Weighted clusters for a Kitaev-type model in a field on the star lattice, K = (1, 1), h = 0.1

Spins 1/2 with Pauli matrices σ = (X, Y, Z) sit on the infinite star lattice (3.12²). Its 2D cell has six sites (A1 to A6), and A6(1,0) is A6 shifted by (1,0) cells. Each cell's nine bonds form two symmetry classes:
class 1, K₁ = 1: x-bonds A1–A2, A3–A4; y-bonds A1–A6, A4–A5; z-bonds A2–A6, A3–A5 (making triangles)
class 2, K₂ = 1: x-bond A5–A6(1,0); y-bond A2–A3; z-bond A1–A4(0,−1) (making dimers)
H = Σ K σᵞᵢσᵞⱼ − h Σ (Xᵢ + Yᵢ + Zᵢ) counts each bond once, with h = 0.1. Here γ is the bond's own axis. Bound the ground-state energy per site, e.

Bounds are rounded outwards (lower ones down, upper ones up), and the levels in the term-by-term sum down; a tiny safety margin can shift even round values. Unless stated otherwise, gaps and percentages come from the printed numbers.

Let k₁, k₂ be the means of ⟨σᵞσᵞ⟩ over each class and m that of ⟨X + Y + Z⟩ over the sites. Then e = k₁ + 0.5 k₂ − 0.1 m. A symmetry that permutes the bonds' axes permutes X, Y and Z with them, by a rotation that includes time reversal if the permutation is odd. One bond is diagonal in Bell states, with levels −1, −1, 1, 1. X + Y + Z is ±√3. Term by term, e ≥ −(3/2) × 1 − 0.1733 = −1.6733.

Any state bounds e from above. These repeat a unit along the given cell vectors, perhaps with commuting or disjoint gates on top, so that interval arithmetic can evaluate them on the infinite lattice.
optimized unit | repeated by | e ≤
six unentangled spins | (1,0) (0,1) | −0.5074
six spins with 9 commuting gates exp(−iθSᶻSᶻ), one a bond, in local axes | (1,0) (0,1) | −0.7246
one 12-site cluster | (1,0) (1,−2) | −0.7479
one 15-site and one 9-site cluster joined by five 4-site and one 3-site gate | (2,−4) (1,0) | −0.7567

For Anderson's cluster bound, spread one cell's total couplings, 6 for k₁, 3 for k₂ and −0.6 for m, over the matching terms in a cluster, to make an operator W. Averaged over its symmetry copies, ⟨W⟩ = 6e in the ground state, so e ≥ λ/6 for its lowest eigenvalue λ. The weights can be tuned, and other terms added with weights that cancel over equivalent places, since neither changes that average. These are five of 24 clusters tried with tuned weights, each the best trade-off of bound and simplicity in its size range, except IV, picked as a weaker contrast:
I, A1 with two of its three neighbours and two further sites: A1, A2, A6, A3, A5(−1,0)
II, a class-2 bond with its four neighbours and one further site: A5, A6(1,0), A1(1,0), A2(1,0), A4, A3, A4(1,−1)
III, A1 with its three neighbours and four further sites: A1, A4(0,−1), A2, A6, A3(0,−1), A5(0,−1), A3, A5(−1,0)
IV, a class-1 bond with two of its three neighbours and four further sites: A1, A2, A3, A4(0,−1), A4, A3(0,−1), A1(0,1), A2(0,−1)
V, a class-2 bond with its four neighbours and four further sites: A5, A6(1,0), A3, A4, A1(1,0), A2(1,0), A2, A1(0,1), A3(1,0), A4(1,−1)

The table has certified lower bounds on e, with the number of free weights in brackets. The gap is from a row's best bound to the best trial state's energy, relative to that energy's magnitude, 0.7567.
cluster | sites | bonds by class | equal weights | tuned weights | added one- and two-site terms | added three-site terms | gap | seconds
I | 5 | 3+2 | −0.8937 | −0.8733 (3) | −0.8497 (31) | −0.8451 (78) | 12% | 0.6
II | 7 | 6+2 | −0.8912 | −0.8468 (12) | −0.8288 (159) | not run | 9.5% | 5
III | 8 | 6+3 | −0.8760 | −0.8324 (8) | −0.8141 (91) | not run | 7.6% | 4
IV | 8 | 3+4 | −1.1160 | −1.0823 (5) | −1.0705 (78) | not run | 41% | 4
V | 10 | 6+5 | −0.8481 | −0.8211 (4) | −0.8053 (53) | not run | 6.4% | 10
On V, tuned weights close 30% of the gap from −0.8481 and added one- and two-site terms 17%. The 7 sites of II beat the 8 of IV by 0.2417.

Number the sites of V from 1 to 10. Each row's terms share its weight evenly.
for | terms | equal weight | mean in a ground state of that W | tuned weight
k₁ | 1–3, 1–4, 2–5, 2–6 | 4 | −0.544 | 4.4
k₁ | 3–4, 5–6 | 2 | −0.474 | 1.6
k₂ | 1–2 | 0.6 | −0.361 | 1.54
k₂ | 3–7, 4–8, 5–10, 6–9 | 2.4 | −0.620 | 1.46
m | 1, 2 | −0.12 | 0.629 | −0.18
m | 3, 4, 5, 6 | −0.24 | −0.573 | −0.27
m | 7, 8, 9, 10 | −0.24 | 1.338 | −0.15
Equal weights let m be −0.573 on site 3 but 1.338 on the equivalent site 7. Tuning gives these two terms the weights −0.068 and −0.038, and both means become 0.346 in a mixture of the tuned W's lowest states. With these rounded weights, interval Cholesky factorization proves W ≥ −4.9264, so e ≥ −0.8211.

That optimum still tells apart operators that the lattice makes equivalent. Added terms equalize the sets (a) and (b) in turn, each the best of up to four tried, using six of the 49 further free weights.
set | added terms | mean just before its turn | weight
(a) | Y₁, Y₂, Z₁, Z₂ | 0.164 | 0.1
(a) | X₃, X₄, X₅, X₆ | 0.054 | −0.12
(a) | Y₄, Y₅, Z₃, Z₆ | −0.071 | −0.22
(a) | X₇, X₈, X₉, X₁₀ | 0.411 | 0.12
(a) | Y₈, Y₁₀, Z₇, Z₉ | 0.411 | 0.12
(b) | Y₁Z₃, Y₂Z₆, Z₁Y₄, Z₂Y₅ | 0.173 | 0.02
(b) | Z₁X₃, Y₁X₄, Y₂X₅, Z₂X₆ | 0.118 | −0.1
(b) | X₃Y₄, Z₃X₄, X₅Z₆, Y₅X₆ | 0.181 | 0.08
The seven earlier weights are now 4.54, 1.46, 1.72, 1.28, −0.29, −0.19, −0.12. With this rounding, W ≥ −4.8356, so e ≥ −0.8060, a gain of 0.0151. With unrounded weights, the two steps bring 96% and 4% of the gain. The table's −0.8053 comes from a separate certificate, with all 53 free weights tuned to seven decimals.

The best lower bound is the table's entry for V with added one- and two-site terms, whose certificate isn't printed. So −0.8053 ≤ e ≤ −0.7567, which is 0.2493 to 0.2979 below the unentangled state's −0.5074. Diagonalizing 12 sites with periods (1,0) (1,−2) gives an uncertified −0.7992.
uncertified mean | optimum of cluster V | best trial state | difference × coefficient in e
k₁ | −0.4919 | −0.4748 | 0.0171
k₂ | −0.6026 | −0.5367 | 0.0330
m | 0.1203 | 0.1359 | −0.0016
The last column adds up to 0.0485, which differs from cluster V's gap of 0.0486 owing to rounding.

Retuning cluster III, without added terms, at other values of h gives these bounds, beside its uncertified means:
h | e ≥ | k₁ | k₂ | m
0.3 | −0.9298 | −0.47 | −0.55 | 0.60
0.5 | −1.0690 | −0.42 | −0.50 | 0.79
0.9 | −1.4596 | −0.25 | −0.32 | 1.16
Used as a trial state at another h, the original ground state has energy e + (−m)(h − 0.1), which can't be below that row's bound. Since e ≤ −0.7567, h = 0.5 gives m ≤ (−1.0690 + 0.7567)/(−0.4) ≤ 0.781.